A strict-correlation bound on the ground state of two electrons hopping on 8 sites of a simple cubic lattice

A finite lattice model has two spin-polarized electrons, at most one per site. The sites are A (2,0,0), B (2,0,1), C (1,1,1), D (2,1,1), E (3,1,1), F (4,1,1), G (0,1,2), H (1,1,2). The screened pair energy 200 exp(−r/3)/r is rounded to w = 143, 88, 65, 51, 42, 36, 25, 22, 12 at squared distances r² = 1, 2, 3, 4, 5, 6, 9, 10, 17. A uniform field, adding 7 per unit of the first coordinate, gives the rounded site energies v = A 14, B 14, C 7, D 14, E 21, F 28, G 0, H 7. With n_i counting the particles on site i, the Hamiltonian is Ĥ = T + Σ v_i n_i + W, where W is the total repulsion and T hops with amplitude −t = −30 along the bonds AB, BD, CD, CH, DE, EF, GH. E₀ is its lowest eigenvalue.

Bounds are rounded outwards (lower ones down, upper ones up). Gaps come from the printed numbers.

The pair energies are
    B  C   D   E   F  G   H
A 143 65  88  65  36 25  36
B     88 143  88  42 36  65
C        143  51  25 88 143
D            143  51 42  88
E                143 22  42
F                    12  22
G                       143

Upper bounds. Without hopping, the best configuration (list of occupied sites) is AG, with repulsion 25 and site energy 14, so E₀ ≤ 39. A trial vector from diagonalizing 28 states gives E₀ ≤ −28.86, with ⟨n⟩ = A 0.08, B 0.14, C 0.10, D 0.21, E 0.34, F 0.22, G 0.58, H 0.33. Gaps are relative to the 67.86 that hopping gains.

Lower bounds. For any potential u, Ĥ = (T + Σ (v_i + u_i) n_i) + (W − Σ u_i n_i). The first part describes free fermions, and is at least the sum of its lowest filled levels, which are rounded down here. The second is classical, and is at least its minimum over the 28 configurations.
1. Take u = 0. The filled levels sum to −48.70 − 31.12 = −79.82. The classical minimum is 12, at FG. So E₀ ≥ −67.82 (gap 57%).
2. Take u = −v, which leaves bare hopping. The filled levels sum to −60.86 − 39.64 = −100.50. The classical minimum is 25 + 14 = 39, at AG. So E₀ ≥ −61.50 (gap 48%).
3. Take the mean field of the trial occupations, Σ_{j≠i} w_ij ⟨n_j⟩, rounded and shifted: u = (19, 50, 87, 73, 29, 3, 0, 65). The filled levels sum to −12.12 + 1.38 = −10.74. The classical minimum is 51 − 116 = −65, at CE (tied with CF). So E₀ ≥ −75.74 (gap 69%).
4. Maximize over u, which is Kohn–Sham theory with the strictly correlated functional, and round: u = (14, 34, 49, 40, 20, 0, 26, 46). The filled levels sum to −13.75 + 1.38 = −12.37. The classical minimum is 36 − 60 = −24, at AH (tied with BG, CF, DG, EG, EH and FH). So E₀ ≥ −36.37 (gap 11%).

Before u is rounded, mixtures of the free ground states and of the classical minima share one density, A 0.09, B 0.16, C 0.18, D 0.27, E 0.28, F 0.19, G 0.48, H 0.35 (uncertified). The determinant of the filled levels is itself a trial state, with energy at most −24.2. The gap of 7.51 has two sources: the trial vector lies 2.40 above step 4's sum of levels and 5.11 above its classical minimum. Eight of the vector's likeliest configurations are
configuration | repulsion W | Σu | W − Σu above its minimum | probability
EG | 22 | 46 | 0 | 0.190
DG | 42 | 66 | 0 | 0.145
EH | 42 | 66 | 0 | 0.119
FG | 12 | 26 | 10 | 0.101
BG | 36 | 60 | 0 | 0.091
FH | 22 | 46 | 0 | 0.087
DH | 88 | 86 | 26 | 0.053
AG | 25 | 40 | 9 | 0.043

Changing the hopping, with u optimized anew and each gap relative to that hopping's gain:
t | E₀ ≥, with u = 0 | E₀ ≥, best u | E₀ ≤ | gap
3 | 14.8 | 37.440 | 37.512 | 4.8%
8 | 3.1 | 27.78 | 28.91 | 11%
30 | −67.9 | −36.37 | −28.86 | 11%
80 | −234.6 | −198.33 | −186.62 | 5.2%
300 | −971.2 | −930.68 | −917.63 | 1.4%